Relaxation rate of a birth–death process with cooperatively repressed production

A count n = 0, 1, 2, … rises by one at rate b(n) = 50/(n² + 1) (cooperatively repressed production) and falls by one at rate d(n) = 0.25n + min(n, 1) (decay + service). Bound the generator's gap Δ, with no cut-off on n.

Bounds are rounded outwards (lower ones down, upper ones up), and the constant B in Hardy's inequality is rounded up. Percentages come from the printed bounds.

For any observable f, the differences f(n+1) − f(n) decay under a tridiagonal matrix whose row n is −d(n), a(n) = b(n) + d(n+1), −b(n+1). Constants drop out, so its lowest level is Δ. A positive trial vector with successive ratios v(n) gives Chen's Barta-type bound Δ ≥ inf κ(n), κ = a(n) − d(n)/v(n−1) − b(n+1)v(n).
With v = 1, κ = (n⁴ + 2n³ + 3n² + 402n + 202)/[4(n² + 1)(n² + 2n + 2)] for n ≥ 1, and runs 26.25, 15.25, 5.25, 157/68, 1.27, 0.822, …. Its infimum is the limit n → ∞, so Δ ≥ 1/4.
With v = 7/5, κ = (2n⁵ + 19n⁴ + 36n³ − 511n² + 2834n + 870)/[28(n² + 1)(n² + 2n + 2)] for n ≥ 1, and runs 16.25, 325/28, 103/28, 111/68, 1.070, 0.9240, 0.9156, 0.9588, 1.023, …. Its least value is at n = 6, so Δ ≥ 0.915.

From π(n+1)/π(n) = b(n)/d(n+1), the equilibrium π runs 0.000023, 0.00093, 0.0156, 0.0890, 0.2226, 0.2910, 0.2238, 0.1100, 0.0367, 0.0087, …, with median 5. Hardy's inequality gives Δ ≥ 1/(4B), where B is the largest product of a tail's probability and the resistance Σ1/(πb) between it and the median. From the unrounded π, the largest on each side are 0.328 × 1.53 for n ≤ 4 and 0.157 × 5.09 for n ≥ 7. So Δ ≥ 1/(4 × 0.8) ≥ 0.312.

To force κ ≥ x, take p(n) = b(n+1)v(n) from the pivots p(n) = a(n) − x − b(n)d(n)/p(n−1):
n | b | d | a | p at x = 1, rounded down | at 1.01, up
0 | 50 | 0 | 51.25 | 50.25 | 50.24
1 | 25 | 1.25 | 26.5 | 24.87 | 24.87
2 | 10 | 1.5 | 11.75 | 10.14 | 10.14
3 | 5 | 1.75 | 7 | 5.137 | 5.128
4 | 50/17 | 2 | 353/68 | 3.046 | 3.035
5 | 25/13 | 2.25 | 115/26 | 2.002 | 1.988
6 | 50/37 | 2.5 | 607/148 | 1.413 | 1.392
7 | 1 | 2.75 | 4 | 1.053 | 1.015
8 | 10/13 | 3 | 209/52 | 0.8276 | 0.7357
9 | 25/41 | 3.25 | 337/82 | – | 0.4062
10 | 50/101 | 3.5 | 1715/404 | – | −1.03
As p(8) ≥ (4/3)b(9), continue with v = 4/3. Then κ(9 + j) − 1 ≥ (3j⁵ + 117j⁴ + 1743j³ + 11203j² + 25620j + 4846)/[48(j² + 18j + 82)(j² + 20j + 101)] ≥ 0, so Δ ≥ 1. The pivot −1.03 shows that a finite block has a level at or below 1.01, so Δ ≤ 1.01.

The same two tests, with x optimized:
pivots kept | tail v | Δ ≥ | Δ ≤ | width over the best upper bound | seconds
2 | 10/7 | 0.917 | 25.3 | 2431% | 0.2
4 | 10/7 | 0.917 | 5.44 | 451% | 0.2
6 | 14/9 | 0.936 | 1.98 | 104% | 0.2
8 | 11/8 | 0.9989 | 1.18 | 18% | 0.2
10 | 13/10 | 1.00292 | 1.018 | 1.5% | 0.2
12 | 5/4 | 1.00317 | 1.00364 | 0.047% | 0.2
14 | 11/9 | 1.00317 | 1.00319 | 0.0020% | 0.2

So 1.00317 ≤ Δ ≤ 1.00319, a width of 0.0020% of the upper bound. Hardy reaches 31% of that bound, and v = 7/5 reaches 91%. The test function n has ⟨b⟩/Var n ≈ 2.287/1.892, about 1.20 times that bound (uncertified).